Temple's bound for He₂H₂⁵⁺ as an evenly spaced chain

Nuclei 1–4, of charges 1, 2, 2, 1, are fixed on the z axis at 0, 1.2, 2.4 and 3.6. An electron in ℝ³, at distances r₁, …, r₄ from them, has H = −½Δ − 1/r₁ − 2/r₂ − 2/r₃ − 1/r₄ in atomic units. We enclose its ground energy E from a trial function's mean ⟨H⟩ and variance σ².

Bounds are rounded outwards (lower ones down, upper ones up), and gaps come from the printed numbers. Each basis's ⟨H⟩ and Eckart's numerator are rounded up, and ρ and Eckart's denominator down.

The point group D∞h makes the sites within {1,4} and {2,3} equivalent. The distances, which the sums use unrounded, are
site | to 1 | to 2 | to 3 | to 4 | others' charge/distance, summed | ⟨H⟩ in its 1s orbital
1 | 0 | 1.2 | 2.4 | 3.6 | 2.78 | −2.92
2 | 1.2 | 0 | 1.2 | 2.4 | 2.92 | −4.85

The ground state has no node, so the group leaves it unchanged, and all trial functions below are invariant too. If ρ is at most the next level of that symmetry, then ⟨(H−E)(H−ρ)⟩ ≥ 0, so E ≥ ⟨H⟩ − σ²/(ρ − ⟨H⟩) once ⟨H⟩ < ρ. Birman–Schwinger with N Sturmian shells on each of the 4 sites and a bounded tail certifies these floors under the first three such levels:
N | lowest | second | third | time
2 | −6.11 | −3.79 | −2.97 | 20 ms
4 | −5.39 | −2.85 | −2.18 | 10 ms
6 | −5.30 | −2.72 | −2.07 | 20 ms
8 | −5.27 | −2.70 | −2.05 | 20 ms
12 | −5.26 | −2.69 | −2.04 | 50 ms
20 | −5.245 | −2.679 | −2.030 | 0.4 s
So take ρ = −2.68.

As a first trial function u, add up
e^(−2rᵢ²) for i = 1,4;
e^(−0.4rᵢ²) + 10e^(−2rᵢ²) + 7e^(−12rᵢ²) for i = 2,3.
With T = −½Δ and V = T − H, normalized u has ⟨T⟩ = 2.16, ⟨V⟩ = 7.35, ‖Tu‖² = 16.44, 2⟨Tu,Vu⟩ = 55.15 and ⟨V²⟩ = 70.23. So ⟨H⟩ is in [−5.19, −5.18] and σ² = ‖Hu‖² − ⟨H⟩² ≈ 16.44 − 55.15 + 70.23 − 26.86, from unrounded integrals, is at most 4.67, which gives E ≥ −5.19 − 4.67/2.5 ≥ −7.06.

Now give each site Gaussians with exponents 0.1×2.5ʲ, j = 0–31 for s, 1–10 for p, 1–6 for d and 2–4 for f, and keep their combinations of that symmetry; the interval integrals take 5.9 s. Temple uses the Ritz vector, and Lehmann's bound is Temple's maximized over the basis, which grows in j or in angular momentum, whichever gives the smaller σ². The split is the percentage of σ² within 0.06 of a site, from 0.06 to 0.6, and beyond 0.6 (uncertified).
basis | size | ⟨H⟩ | σ² ≤ | split | Temple | Lehmann | its gap/(−E)
s, j≤3 | 8 | −5.020 | 5.33 | 39/53/8 | −7.30 | −6.30 | 24%
s, j≤6 | 14 | −5.215 | 3.54 | 84/14/2 | −6.62 | −5.95 | 14%
s, j≤10 | 22 | −5.222 | 0.826 | 81/12/7 | −5.55 | −5.46 | 4.5%
s, j≤15 | 32 | −5.2220 | 0.224 | 32/42/26 | −5.311 | −5.285 | 1.2%
sp, j≤15 | 52 | −5.2413 | 0.0951 | 75/17/8 | −5.279 | −5.268 | 0.51%
sp, j≤20 | 62 | −5.24139 | 0.0318 | 24/52/24 | −5.2539 | −5.2514 | 0.19%
spd, j≤20 | 74 | −5.24274 | 0.00770 | 92/6/2 | −5.2458 | −5.2455 | 0.053%
spd, j≤25 | 84 | −5.242743 | 0.00146 | 57/31/12 | −5.24332 | −5.24319 | 0.0085%
spd, j≤31 | 96 | −5.242743 | 0.000778 | 20/57/23 | −5.24305 | −5.24294 | 0.0038%
spdf, j≤31 | 102 | −5.2427527 | 0.000343 | 35/41/24 | −5.242887 | −5.242826 | 0.0014%
In the last row Temple's bound is 0.000343/2.56 ≈ 0.00013 under ⟨H⟩, and beats the Sturmian floor −5.245.

Raising the top exponent from 9.1×10⁶ to 8.9×10⁸ divides σ² by 5.3 and lifts Temple's bound by 0.0025, while the unrounded ⟨H⟩ moves by less than 10⁻⁹. A missing cusp costs variance in proportion to (charge × ψ)² at the site. The best ψ has |ψ| = 0.12 at {1,4} and |ψ| = 1.2 at {2,3}, which, counting every site, predicts shares of <1% and 100%; within 0.06 of the sites, the row spd, j≤20 has <1% and 100%. In the row s, j≤6, Lehmann's vector cuts Temple's error, measured from −5.2427527, 1.9-fold although only 63% of it is the wanted state; 27% is the last row's second Ritz state, at −2.68.

Leaving out some of the 102 functions moves the two unrounded bounds as follows:
left out | ⟨H⟩ rises by | Lehmann falls by
j>10 | 2.6×10⁻⁵ | 0.15
exponents up to 0.25 | 1.6×10⁻⁵ | 8.5×10⁻⁶
p | 0.0069 | 0.0039
d | 0.0011 | 0.0056
f | 8.9×10⁻⁶ | 0.00011
those on {1,4} | 0.0010 | 0.00080
those on {2,3} | 0.50 | 0.66

With ρ = −3.79 from N = 2, Temple's last gap would be 0.00024 in place of 0.00013. Ignoring symmetry, ρ couldn't exceed the first excited level, about −4.11 (uncertified), which would widen the gap at least 2.2-fold. Lehmann's method with two levels under ρ = −2.03 gives E ≥ −5.242811. Its floor for the second level of this symmetry, with the second Ritz value, puts that level in [−2.67794, −2.67783], which is [2.56481, 2.56499] above E. By Eckart's inequality, at most (⟨H⟩ − E)/(ρ − E) ≤ 5.9×10⁻⁵/2.56 ≤ 2.4×10⁻⁵ of the last Ritz vector's squared norm lies outside the true state. Altogether −5.242811 ≤ E ≤ −5.2427527.